Weighted clusters for the mixed-field Ising antiferromagnet on a modulated honeycomb lattice, J = (1, 0.4), g = 1.5, h = 0.8

Spins 1/2 with Pauli matrices X, Y, Z sit on an infinite honeycomb lattice with a periodic pattern of couplings. Its 2D cell has eight sites (A1 to A6, B1, B2), and A4(0,−1) is A4 shifted by (0,−1) cells. Each cell's twelve bonds form two symmetry classes:
class 1, J₁ = 1: A1–B1, A2–B1, A3–B2, A4–B2, A5–B1, A6–B2 (making three-arm stars)
class 2, J₂ = 0.4: A1–A4(0,−1), A1–A6, A2–A3, A2–A4(−1,0), A3–A5(0,1), A5–A6(−1,0) (making hexagons)
H = Σ J ZᵢZⱼ − h Σ Xᵢ − g Σ Zᵢ counts each bond once, with g = 1.5 and h = 0.8. Bound the ground-state energy per site, e.

Bounds are rounded outwards (lower ones down, upper ones up). Unless stated otherwise, gaps and percentages come from the printed numbers.

Let z₁, z₂ be the means of ⟨ZZ⟩ over each class, x(A), x(B) those of ⟨X⟩ over each letter's sites and m(A), m(B) those of ⟨Z⟩ over each letter's sites. Then e = 0.75 z₁ + 0.3 z₂ − 0.6 x(A) − 0.2 x(B) − 1.125 m(A) − 0.375 m(B). A site's X term anticommutes with its half of its bonds plus its Z term, of norm 2.4 at an A site and 3 at a B site. Their squares add, so e ≥ −(3/4)√(0.8² + 2.4²) − (1/4)√(0.8² + 3²) ≥ −2.6736.

Any state bounds e from above. These repeat a unit along the given cell vectors, perhaps with commuting or disjoint gates on top, so that interval arithmetic can evaluate them on the infinite lattice.
optimized unit | repeated by | e ≤
eight unentangled spins | (1,0) (0,1) | −1.3916
eight spins with 12 commuting gates exp(−iθSᶻSᶻ), one a bond, in local axes | (1,0) (0,1) | −1.4110
one 16-site cluster | (1,0) (1,−2) | −1.4174
one 16-site cluster joined by four 4-site gates | (1,0) (1,−2) | −1.4190

For Anderson's cluster bound, spread one cell's total couplings, 6 for z₁, 2.4 for z₂, −4.8 for x(A), −1.6 for x(B), −9 for m(A) and −3 for m(B), over the matching terms in a cluster, to make an operator W. Averaged over its symmetry copies, ⟨W⟩ = 8e in the ground state, so e ≥ λ/8 for its lowest eigenvalue λ. The weights can be tuned, and other terms added with weights that cancel over equivalent places, since neither changes that average. These are five of 36 clusters tried with tuned weights, each the best trade-off of bound and simplicity in its size range, except III, picked as a weaker contrast:
I, A1 with its three neighbours and two further sites: A1, B1, A6, A4(0,−1), A2, A5
II, a hexagon with two of its six neighbours: A1, A6, B2, A3, A2, B1, A4, A5
III, A1 with its three neighbours and four further sites: A1, B1, A6, A4(0,−1), A5(1,0), A2(1,−1), A3(1,−1), B2(1,−1)
IV, B1 with its three neighbours and six further sites: B1, A1, A2, A5, A3, A6, A3(0,−1), A4(−1,0), A4(0,−1), A6(−1,0)
V, A1 with its three neighbours and eight further sites: A1, B1, A6, A4(0,−1), B2, B2(0,−1), A2, A5, A3, A3(0,−1), A4(−1,0), A6(−1,0)

The table has certified lower bounds on e, with the number of free weights in brackets. The gap is from a row's best bound to the best trial state's energy, relative to that energy's magnitude, 1.4190.
cluster | sites | bonds by class | equal weights | tuned weights | added pair terms | added three-site terms | gap | seconds
I | 6 | 3+2 | −1.5137 | −1.4242 (5) | −1.4229 (16) | −1.4229 (34) | 0.27% | 0.3
II | 8 | 6+2 | −1.4545 | −1.4229 (3) | −1.4227 (12) | −1.4227 (30) | 0.26% | 0.4
III | 8 | 2+6 | −1.7589 | −1.4519 (3) | −1.4480 (16) | −1.4480 (62) | 2.0% | 0.6
IV | 10 | 3+6 | −1.9223 | −1.4215 (2) | −1.4213 (8) | −1.4213 (22) | 0.16% | 1
V | 12 | 7+6 | −1.4907 | −1.4208 (15) | not run | not run | 0.13% | 9
On V, tuned weights close 97% of the gap from −1.4907. The 6 sites of I beat the 8 of III by 0.0251.

Number the sites of I from 1 to 6. Each row's terms share its weight evenly.
for | terms | equal weight | mean in a ground state of that W | tuned weight
z₁ | 1–2 | 2 | −0.736 | 3.41
z₁ | 2–5, 2–6 | 4 | −0.205 | 2.59
z₂ | 1–3, 1–4 | 2.4 | −0.528 | 2.4
x(A) | 1 | −0.96 | 0.597 | −3.29
x(A) | 3, 4 | −1.92 | 0.430 | −0.07
x(A) | 5, 6 | −1.92 | 0.831 | −1.44
x(B) | 2 | −1.6 | 0.549 | −1.6
m(A) | 1 | −1.8 | −0.487 | −5.51
m(A) | 3, 4 | −3.6 | 0.877 | −2.14
m(A) | 5, 6 | −3.6 | 0.287 | −1.35
m(B) | 2 | −3 | 0.455 | −3
Equal weights let m(A) be −0.487 on site 1 but 0.877 on the equivalent site 3. Tuning gives these two terms the weights −5.5 and −1.1, and both means become 0.714 in a mixture of the tuned W's lowest states. With these rounded weights, interval Cholesky factorization proves W ≥ −11.3934, so e ≥ −1.4242.

That optimum still tells apart operators that the lattice makes equivalent. Added terms equalize the sets (a) and (b) in turn, each the best of up to four tried, using two of the eleven further free weights.
set | added terms | mean just before its turn | weight
(a) | Z₁Z₅, Z₁Z₆ | 0.631 | −0.35
(a) | Z₅Z₆ | 0.664 | 0.35
(b) | X₁Z₃, X₁Z₄ | 0.474 | −0.43
(b) | Z₁X₃, Z₁X₄ | 0.492 | 0.43
The eleven earlier weights are now 4.03, 1.97, 2.4, −3.82, −0.46, −0.52, −1.6, −6.47, −2, −0.53, −3. With this rounding, W ≥ −11.3836, so e ≥ −1.4230, a gain of 0.0012. With unrounded weights, the two steps bring 61% and 39% of the gain. The table's −1.4229 comes from a separate certificate, with all 16 free weights tuned to seven decimals.

The best lower bound is the table's entry for V with tuned weights, whose certificate isn't printed. So −1.4208 ≤ e ≤ −1.4190. Diagonalizing 16 sites with periods (1,0) (1,−2) gives an uncertified −1.4202.

Retuning cluster IV, without added terms, at other values of g gives these bounds, beside some of its uncertified means:
g | e ≥ | m(A) | m(B)
0 | −1.2128 | 0.00 | 0.00
0.5 | −1.2240 | 0.07 | −0.01
1 | −1.2703 | 0.25 | −0.09
2 | −1.6591 | 0.86 | −0.51
2.5 | −1.9394 | 0.89 | −0.22
3.5 | −2.6766 | 0.93 | 0.63
Used as a trial state at another g, the original ground state has energy e + (−0.75 m(A) − 0.25 m(B))(g − 1.5), which can't be below that row's bound. Since e ≤ −1.4190, g = 2 gives 0.75 m(A) + 0.25 m(B) ≤ (−1.6591 + 1.4190)/(−0.5) ≤ 0.481 and g = 1 gives 0.75 m(A) + 0.25 m(B) ≥ (−1.2703 + 1.4190)/0.5 ≥ 0.297.